A conformal image of the disc, of degree 7

The region is the image of |z| < 1 under f = z + z²/2 + z³/3 + 3z⁴/16 + 3z⁵/20 + z⁶/8 + z⁷/28. Bound the lowest eigenvalue λ of the continuum −∇² with a hard wall.

Bounds are rounded outwards (lower ones down, upper ones up). Gaps and percentages come from the printed bounds.

Here f′ = 1 + z + z² + 3z³/4 + 3z⁴/4 + 3z⁵/4 + z⁶/4. As (1 − z)f′ = 1 − z³/4 − z⁶/2 − z⁷/4 has a positive real part, f is close-to-convex and so one-to-one (Kaplan). Pulled back to the disc, with z = r exp(iθ), the problem is −∇²ψ = λ|f′|²ψ. The area is π(1 + 1/2 + 1/3 + 9/64 + 9/80 + 3/32 + 1/112) ≤ 2.18914π, so with j = 2.4048255…, Faber–Krahn gives λ ≥ j²/2.18914 ≥ 2.641. The trial state 1 − r² gives λ ≤ 1/(1/6 + 1/24 + 1/60 + 3/640 + 3/1120 + 3/1792 + 1/8064) ≤ 4.271. The torsion function solves −∇²w₁ = |f′|² term by term:

source | term of w₁ | ∫source×w₁/π
1 | (1 − r²)/4 | 727/3584
r² | (1 − r⁴)/16 | 0.07215
r⁴ | (1 − r⁶)/36 | 0.03758
9r⁶/16 | 9(1 − r⁸)/1024 | 0.01305
9r⁸/16 | 9(1 − r¹⁰)/1600 | 0.00888
9r¹⁰/16 | (1 − r¹²)/256 | 0.00645
r¹²/16 | (1 − r¹⁴)/3136 | 0.00054
2r × cos θ | (r − r³)/4 × cos θ | 0.08075
2r³ × cos θ | (r − r⁵)/12 × cos θ | 0.04228
3r⁵/2 × cos θ | (r − r⁷)/32 × cos θ | 0.01964
9r⁷/8 × cos θ | 9(r − r⁹)/640 × cos θ | 0.01005
9r⁹/8 × cos θ | 3(r − r¹¹)/320 × cos θ | 0.00731
3r¹¹/8 × cos θ | (r − r¹³)/448 × cos θ | 0.00185
2r² × cos 2θ | (r² − r⁴)/6 × cos 2θ | 0.02710
3r⁴/2 × cos 2θ | 3(r² − r⁶)/64 × cos 2θ | 0.01257
3r⁶/2 × cos 2θ | (r² − r⁸)/40 × cos 2θ | 0.00856
9r⁸/8 × cos 2θ | 3(r² − r¹⁰)/256 × cos 2θ | 0.00467
3r¹⁰/8 × cos 2θ | 3(r² − r¹²)/1120 × cos 2θ | 0.00118
3r³/2 × cos 3θ | 3(r³ − r⁵)/32 × cos 3θ | 0.00785
3r⁵/2 × cos 3θ | 3(r³ − r⁷)/80 × cos 3θ | 0.00535
3r⁷/2 × cos 3θ | (r³ − r⁹)/48 × cos 3θ | 0.00388
3r⁹/8 × cos 3θ | 3(r³ − r¹¹)/896 × cos 3θ | 0.00074
3r⁴/2 × cos 4θ | 3(r⁴ − r⁶)/40 × cos 4θ | 0.00355
3r⁶/2 × cos 4θ | (r⁴ − r⁸)/32 × cos 4θ | 0.00256
r⁸/2 × cos 4θ | (r⁴ − r¹⁰)/168 × cos 4θ | 0.00065
3r⁵/2 × cos 5θ | (r⁵ − r⁷)/16 × cos 5θ | 5/3584
r⁷/2 × cos 5θ | (r⁵ − r⁹)/112 × cos 5θ | 0.00035
r⁶/2 × cos 6θ | (r⁶ − r⁸)/56 × cos 6θ | 0.00008

The last column adds up to m₁ ≤ 0.58387. The disc with the same torsional rigidity πm₁ has a lower level (Kohler-Jobin), so λ ≥ j²/√(8m₁) ≥ 2.6758. Iterate −∇²wₙ₊₁ = |f′|²wₙ exactly, with mₙ = ∫|f′|²wₙ/π and m₀ = area/π. Then wₙ has the energy m₂ₙ₋₁/m₂ₙ, an upper bound, and the variance m₂ₙ₋₂/m₂ₙ − (m₂ₙ₋₁/m₂ₙ)². From below, Payne–Rayner's (∫ψ)² ≥ (4π/λ)∫ψ² gives λ²ⁿ⁺¹ ≥ 4/m₂ₙ, and Temple can use λ₂ ≥ 5.28, twice Faber–Krahn's bound (Krahn–Szegő).

n | m₂ₙ₋₁ | m₂ₙ | variance | Payne–Rayner | Temple | upper | Temple's gap/upper | time so far
1 | 0.5838659 | 0.2090690 | 2.672 | 2.6745 | 1.718 | 2.793 | 38% | 4 ms
2 | 0.07728169 | 0.02871501 | 0.038 | 2.6840 | 2.676 | 2.6914 | 0.57% | 30 ms
3 | 0.01067944 | 0.003972510 | 0.00128 | 2.6853 | 2.68784 | 2.68834 | 0.019% | 0.1 s

The best mixtures of the first two, three and four iterates put λ in [2.6818, 2.6888], [2.688206, 2.688224] and [2.688222, 2.688224]. Against the last upper bound, Faber–Krahn is 1.8% too low, and Kohler-Jobin 0.46%.